Onsager's bound for 200 ions in an anisotropic harmonic trap

200 classical point ions move in three dimensions, each of charge q = 1. A pair at distance r has the energy qq′/r, and the trap gives each particle (x² + y² + 2z²)/2. Enclose the lowest energy E₀.

Bounds are rounded outwards (lower ones down, upper ones up) after allowing for numerical error, which can move even a round value, and the balanced spring constants are rounded down. Gaps come from the printed bounds.

Onsager's idea is to smear each charge over a ball of radius a. By Newton's theorem that can only lower the repulsions, and it adds the self-energy 3q²/(5a). The result is a charged fluid, whose energy is convex in its density, so it can't lie below the fluid's equilibrium.

The fluid. A uniform ellipsoid with charge Q = 200 cancels the trap if its semi-axes have the product 3Q/4 = 150 and its depolarizing factors are 1/4, 1/4 and 1/2. The semi-axes X, Y, Z = 6.48153, 6.48153, 3.57056 balance spring constants of 0.99999, 0.99999, 1.99999, just below the true ones, which keeps the bound valid. Its energy is 0.9Q² R_F(X², Y², Z²) = 36000 × 0.1825304 ≈ 6571.09, with Carlson's elliptic integral.

Smearing also raises a particle's trap energy by (2/5)qa². The two costs are least at a³ = (3/4)q, when the ball has the fluid's density, and then total 0.9q²/a. So a = 0.9086, and with the unrounded a each particle costs 0.99058. Subtracting 198.12 gives E₀ ≥ 6372.97.

The best of 87 numerical descents gives 6372.97 ≤ E₀ ≤ 6375.52. Smearing adds 33.02 to each of its second moments Σqx², which the table compares with the fluid's.
axis | fluid's edge | farthest particle | fluid's moment | crystal's | smeared crystal's
x | 6.48 | 5.70 | 1680 | 1648 | 1681
y | 6.48 | 5.73 | 1680 | 1647 | 1680
z | 3.57 | 2.85 | 510.0 | 477.7 | 510.7

Overlapping balls account for 17.3% of the gap (uncertified, from unrounded values): 823 pairs within 1.82, the closest at 1.42. The rest is the smeared crystal's energy above the fluid's. Relative to the correlation energy, 195.6, by which the crystal undercuts the 6571.09 of the fluid, the gap is 1.3%. Other shapes, each at its best size, do no better:
smearing | lower bound | gap
hollow spheres | 6363.0 | 6.4%
Gaussian clouds | 6366.25 | 4.7%

By the virial theorem the trap holds a third of E₀, so in any ground state its energy is between 2124.32 and 2125.18.